Enclosing the natural occupation numbers of 1H-benzotriazole

1H-Benzotriazole, C₆H₅N₃, has the SMILES c1ccc2[nH]nnc2c1, whose order numbers its heavy atoms. It is held planar, with these (y, z) in Å: C1 (0.94, −1.63), C2 (−0.48, −1.72), C3 (−1.28, −0.59), C4 (−0.62, 0.65), N5 (−1.03, 1.95), N6 (0.05, 2.79), N7 (1.13, 2.09), C8 (0.78, 0.75), C9 (1.58, −0.40). Hydrogens lie on the outer bisectors, with C–H = 1.09 Å and N–H = 1.01 Å. Ĥ is the Coulomb Hamiltonian of 8 of its 10 valence π electrons (54 electrons in all are frozen) in 8 orbitals: π₂² π₃² π₄² π₅² of Hartree–Fock (RHF) in 6-31G, and the 4 virtual π combinations closest to the STO-3G space. Its rounded integrals define a finite-basis problem, not the continuum one. Energies are in mEh, with totals counted from E(RHF) = −393.238 Eh. The Fock levels are π₂ −500 (19% each on C1 and C2), π₃ −457 (32% on N7), π₄ −344, π₅ −332 (25% on C3), π₆ 149 (29% on N6), π₇ 227, π₈ 266 (23% on N7) and π₉ 443 (19% on C8). Percentages are uncertified weights of orbitals on atoms and, below, of vectors in excitations i → a of the RHF determinant (only the largest are listed).

ψ is the lowest of 1764 ¹A′ states (in Cs), and n₁ ≥ … ≥ n₈ are the eigenvalues of its spin-summed one-electron density matrix. Given sharp floors L under its energy and β under the next level, bound them from the energies E and occupations of trial states φ: the normalized Møller–Plesset wavefunctions through a given order. Bounds are rounded outwards. Widths are taken from the printed bounds; other table entries, intermediate steps and diagnostics use unrounded values.

As an exception, sums of occupations come from their rounded bounds. The margin (±) from Weyl's inequality is rounded up.

The second ¹A′ level (30% π₅ → π₆), rounded down, is β = 145. A verified Cholesky factorization of Ĥ − β plus a rank-one term proves that only ψ lies below it (this step needs the whole matrix, and is not timed below). A converged Temple bound gives L ≈ −86.8371. By Eckart, the angle between φ and ψ has sin²θ ≤ (E − L)/(β − L). Half of any orbital's occupation is a probability, sin²α, and no measurement separates two states by more than their angle, so α moves by at most θ. By min–max this holds for each n_k.

Order 2 lies 4.8592 above L, so θ ≤ arcsin √(4.8592/231.837) ≈ 0.1453. Its n₅ = 0.0564 has α = 0.1687, so ψ's lies between 2 sin²(0.1687 − θ) and 2 sin²(0.1687 + θ), in [0.001, 0.191]. Its n₄ = 1.9458 has α = 1.4054, so ψ's lies between 2 sin²(1.4054 − θ) and 2 sin²(1.4054 + θ), in [1.813, 2]. Weyl's inequality with the trace distance gives only n₅ = 0.0564 ± 0.290, which does not even prove it positive. The last column divides by the uncertified true n₅ = 0.0898.
φ | dimension | ms to find φ | E − L | θ ≤ | true θ (uncertified) | n₄ of φ | of ψ | n₅ of φ | of ψ | width/n₅
RHF | 1 | <0.1 | 86.8 | 0.659 | 0.34 | 2 | [1.250, 2] | 0 | [0, 0.750] | 8.4
order 1 | 153 | 7 | 17.0 | 0.275 | 0.16 | 1.9700 | [1.700, 2] | 0.0316 | [0, 0.304] | 3.4
order 2 | 1195 | 10 | 4.86 | 0.146 | 0.089 | 1.9458 | [1.813, 2] | 0.0564 | [0.001, 0.191] | 2.1
order 3 | 1747 | 15 | 1.49 | 0.0803 | 0.049 | 1.9309 | [1.860, 1.978] | 0.0712 | [0.023, 0.143] | 1.3
order 4 | 1764 | 18 | 0.453 | 0.0443 | 0.026 | 1.9221 | [1.884, 1.953] | 0.0797 | [0.048, 0.118] | 0.78
order 6 | 1764 | 26 | 0.0382 | 0.0129 | 0.0074 | 1.9145 | [1.903, 1.925] | 0.0873 | [0.077, 0.099] | 0.24
order 8 | 1764 | 32 | 0.00289 | 0.00354 | 0.0021 | 1.9124 | [1.9095, 1.9153] | 0.0893 | [0.0864, 0.0923] | 0.066

With order 8's θ ≤ 0.00354:
occupation | φ's natural orbital | in φ | α | in ψ
n₁ | 60% π₂ | 1.9733 | 1.4550 | [1.9716, 1.9749]
n₂ | 64% π₃ | 1.9517 | 1.4147 | [1.9494, 1.9539]
n₃ | 60% π₄ | 1.9304 | 1.3831 | [1.9277, 1.9330]
n₄ | 63% π₅ | 1.9124 | 1.3600 | [1.9095, 1.9153]
n₅ | 89% π₆ | 0.0893 | 0.2129 | [0.0864, 0.0923]
n₆ | 92% π₇ | 0.0668 | 0.1838 | [0.0643, 0.0694]
n₇ | 90% π₈ | 0.0515 | 0.1611 | [0.0492, 0.0538]
n₈ | 93% π₉ | 0.0246 | 0.1112 | [0.0231, 0.0263]

The weak occupations, from n₅ on, add up to [0.223, 0.242], while 8 less the others gives [0.222, 0.242]. Between 0.02 and 1.98, a common rule for choosing active orbitals, lie n₁ to n₈, and provably no others. Lowering L by 0.1 would widen n₅ to [0.072, 0.108], by 1 to [0.043, 0.152] and by 10 to [0.0001, 0.3292].